Closed-form bounds for 1,8-naphthoquinodimethane in the Hubbard model

The molecule is C₁₂H₁₀, with the SMILES [CH2]c1cccc2cccc([CH2])c12. Its 12 carbons, numbered in that order, have one π orbital each, and the 13 bonds are 1–2–…–11, 2–12, 6–12 and 10–12. The Hamiltonian is H = −t Σ hᵢⱼ + U Σ nᵢ↑nᵢ↓, where hᵢⱼ = Σσ (c†ᵢσ cⱼσ + h.c.) hops along a bond. Here t = 1 and U = 8, so energies are in units of t.

We bracket E₀, the lowest energy of this finite lattice model with 12 π electrons, from the bond graph and its spectrum. Working figures are rounded, while bounds come from interval arithmetic.

Bounds are rounded outwards (lower ones down, upper ones up), and working figures to the nearest. Gaps and percentages come from the printed bounds.

The graph is bipartite, with the seven atoms 1, 3, 5, 7, 9, 11 and 12 on one sublattice and five on the other, so by Lieb's theorem the ground state has spin 1. Its adjacency matrix A has two zero eigenvalues, and the others are ±x, where y = x² solves y⁵ − 13y⁴ + 60y³ − 124y² + 115y − 39 = 0. So x = 2.3942, 1.7321, 1.5060 and 1 (twice). Dropping the repulsion gives E₀ ≥ −2Σx ≥ −15.265.

At half filling the repulsion equals 4Σ(nᵢ − 1)². Give each atom all of its repulsion and half of each hop. Its d neighbours act as one orbital with hopping √d/2, so that star's lowest energy is 2 − √(4 + d). With two of degree 1, six of degree 2 and four of degree 3, E₀ ≥ −2×0.2361 − 6×0.4495 − 4×0.6458 = −5.7524.

Langer and Mattis's bound splits H − 24 by spin, into two copies of Tσ + 2Σsᵢ(nᵢσ − ½), where Tσ is one spin's hopping and sᵢ = 2nᵢ,−σ − 1 = ±1 is conserved. With s the diagonal matrix of those signs, each is at least −½tr√(A² + 4 − 2(As + sA)). Changing sign on one sublattice reverses only the last term, so by concavity it can be dropped:
E₀ ≥ 24 − tr√(A² + 4) ≈ 24 − 2(3.1196 + 2.6458 + 2.5036 + 2×2.2361) − 2×2 = −5.4824, and the certified bound is E₀ ≥ −5.483.

Counting closed walks avoids the eigenvalues. From tr A² = 26, Jensen's inequality gives E₀ ≥ 24 − 12√(13/6 + 4) ≥ −5.800. The graph has 13 bonds, 18 two-bond paths, 24 three-bond paths, four three-armed stars and two 6-cycles, so tr A⁴ = 2×13 + 4×18 = 98 and tr A⁶ = 2×13 + 12×18 + 6×24 + 12×4 + 12×2 = 458. The Gauss rule with these moments of y = x² has nodes at the roots of 125y² − 737y + 576, 0.9274 and 4.9686, with weights 8.3201 and 3.6799. It can only overestimate √(y + 4), whose fourth derivative is negative, so E₀ ≥ −5.490, which recovers 98% of the 0.317 that Jensen lost.

For upper bounds, let the two spins fill the negative levels of −A with opposite staggered potentials ±Δ. At Δ = 3.7, with ω = √(x² + Δ²), each eigenvalue ±x contributes −x²/ω to the hopping energy and Δ/ω to the total staggered moment.

x | eigenvalues | ω | x²/ω | Δ/ω
2.3942 | 2 | 4.407 | 1.301 | 0.840
1.7321 | 2 | 4.085 | 0.734 | 0.906
1.5060 | 2 | 3.995 | 0.568 | 0.926
1.0000 | 4 | 3.833 | 0.261 | 0.965
0.0000 | 2 | 3.700 | 0.000 | 1.000

The hopping energy is −6.250, and the moment per atom is m = 0.9337. Each atom's double occupancy is (1 − mᵢ²)/4, and uneven moments only lower the total, so this spin-density wave's repulsion is at most 24(1 − m²) ≈ 3.077, and E₀ ≤ −3.172. A self-consistent unrestricted determinant reaches −3.181, with |n↑ − n↓| = 0.97 (1, 11), 0.94 (3, 4, 5, 7, 8, 9) and 0.91 (2, 6, 10, 12) on the atoms in brackets.

A product of singlets puts the six-electron ground state on the hexagon {2, 3, 4, 5, 6, 12} (at most −2.0481) and the two-electron one on 8–9 and 10–11 (4 − √20 = −0.4721 each), and leaves one electron on each of atoms 1 and 7. The other five bonds average to zero, so E₀ ≤ −2.992.

With the unrestricted determinant, −5.483 ≤ E₀ ≤ −3.181, a gap of 72% of that state's binding energy from separate atoms. Redoing the closed-form constructions at other U gives:

U | E₀ ≥ | ≤ spin-density wave | ≤ product of singlets | gap to the best of these
0.5 | −14.072 | −13.813 | −10.806 | 1.9%
1 | −12.991 | −12.383 | −9.724 | 4.9%
2 | −11.143 | −9.674 | −7.881 | 15%
4 | −8.462 | −5.946 | −5.325 | 42%
16 | −3.082 | −1.614 | −1.552 | 91%